A one-dimensional mixture of three Bose gases with contact repulsion

Spinless particles fill an infinite line, with ħ = 1, total density 1 and pair potentials λc δ(x − x′). We bound the ground-state energy per particle, E, at λ = 0.02, 0.1, 1 and 5.

Species | Density | Mass | c with A | c with B | c with C
A (boson) | 0.1 | 1 | 8 | 3 | 4
B (boson) | 0.1 | 1 | 3 | 5 | 1
C (boson) | 0.8 | 1 | 4 | 1 | 4

Bounds on E and e(γ) are rounded outwards (lower ones down, upper ones up). Gaps come from the printed numbers.

A Lieb–Liniger gas of density n, inverse mass μ and coupling g has the energy density μn³e(γ)/2, with γ = g/(μn). Here e rises from γ at weak coupling to π²/3, and is enclosed from its integral equation, at the unrounded γ. The lowest state of any symmetry is bosonic, so this is a lower bound for any set of species that share μ and g. Split H into such pieces, where the μ's of those that hold a species add to at most its 1/mass, and the g's of those that hold a pair to at most its λc. The pieces' energies add to a lower bound.

λ | Piece | n | μ | g | γ | e(γ) ≥ | Energy
0.02 | ABC | 1 | 0.25 | 0.02 | 0.0800 | 0.07081 | 0.008851
0.02 | AB | 0.2 | 0.07 | 0.04 | 2.86 | 1.313 | 0.000368
0.02 | AC | 0.9 | 0.678 | 0.06 | 0.0983 | 0.08586 | 0.021219
0.02 | A | 0.1 | 0.002 | 0.04 | 200 | 3.225 | 0.000003
0.02 | B | 0.1 | 0.68 | 0.04 | 0.588 | 0.4189 | 0.000142
So E ≥ 0.03058.
0.1 | ABC | 1 | 0.27 | 0.1 | 0.370 | 0.2835 | 0.03827
0.1 | AC | 0.9 | 0.726 | 0.3 | 0.459 | 0.3406 | 0.09013
0.1 | A | 0.1 | 0.004 | 0.4 | 1000 | 3.276 | 0.00001
0.1 | B | 0.1 | 0.73 | 0.4 | 5.48 | 1.844 | 0.00067
So E ≥ 0.1290. Unused coupling: AB 0.2.
1 | ABC | 1 | 0.29 | 1 | 3.45 | 1.463 | 0.2121
1 | AC | 0.9 | 0.71 | 3 | 4.69 | 1.716 | 0.4441
1 | B | 0.1 | 0.71 | 4 | 56.3 | 3.068 | 0.0011
So E ≥ 0.657. Unused coupling: AA 4, AB 2.
5 | ABC | 1 | 0.39 | 5 | 12.8 | 2.477 | 0.4830
5 | AC | 0.9 | 0.607 | 15 | 27.5 | 2.860 | 0.6328
5 | A | 0.1 | 0.003 | 20 | 66700 | 3.288 | 5×10⁻⁶
5 | B | 0.1 | 0.61 | 20 | 328 | 3.250 | 0.0010
So E ≥ 1.116. Unused coupling: AB 10.

From above, a group of species shares one Lieb–Liniger wavefunction, with μ averaged over its particles and g over its pairs. Groups that overlap are independent, and add the mean field λc n n′ for each two of their species. Separate domains divide the line; n is then the density inside one, and its energy is weighted by its share.

λ | Group | Domain (share) | n | μ | g | γ | e(γ) ≤ | Energy
0.02 | AC | 1 (1) | 0.9 | 1 | 164/2025 | 0.0900 | 0.07906 | 0.028817
0.02 | B | 1 (1) | 0.1 | 1 | 0.1 | 1.00 | 0.6393 | 0.000320
Mean field adds 0.002200, so E ≤ 0.03134.
0.1 | AC | 1 (1) | 0.9 | 1 | 164/405 | 0.450 | 0.3349 | 0.12207
0.1 | B | 1 (1) | 0.1 | 1 | 0.5 | 5.00 | 1.769 | 0.00088
Mean field adds 0.01100, so E ≤ 0.1340.
1 | A | 1 (0.12) | 5/6 | 1 | 8 | 9.60 | 2.2818 | 0.0792
1 | B | 2 (0.88) | 5/44 | 1 | 5 | 44.0 | 3.0107 | 0.0019
1 | C | 2 (0.88) | 10/11 | 1 | 4 | 4.40 | 1.6632 | 0.5498
Mean field adds 0.0909, so E ≤ 0.722.
5 | ABC | 1 (1) | 1 | 1 | 17.75 | 17.8 | 2.665 | 1.3325
So E ≤ 1.333.

Method | λ = 0.02 | λ = 0.1 | λ = 1 | λ = 5
E ≥, pieces of one species (0.09 s per λ) | 0.02310 | 0.0956 | 0.455 | 0.726
E ≥, pieces of up to two species (0.06 s) | 0.02933 | 0.1230 | 0.612 | 1.014
E ≥, pieces of up to three species (0.09 s) | 0.03058 | 0.1290 | 0.657 | 1.116
E ≤, all independent | 0.03171 | 0.1387 | 0.886 | 2.877
E ≤, one group | 0.03166 | 0.1367 | 0.744 | 1.333
E ≤, all apart | 0.03890 | 0.1644 | 0.826 | 1.381
E ≤, best grouping | 0.03134 | 0.1340 | 0.722 | 1.333
best gap/upper bound | 2.4% | 3.7% | 9.0% | 16%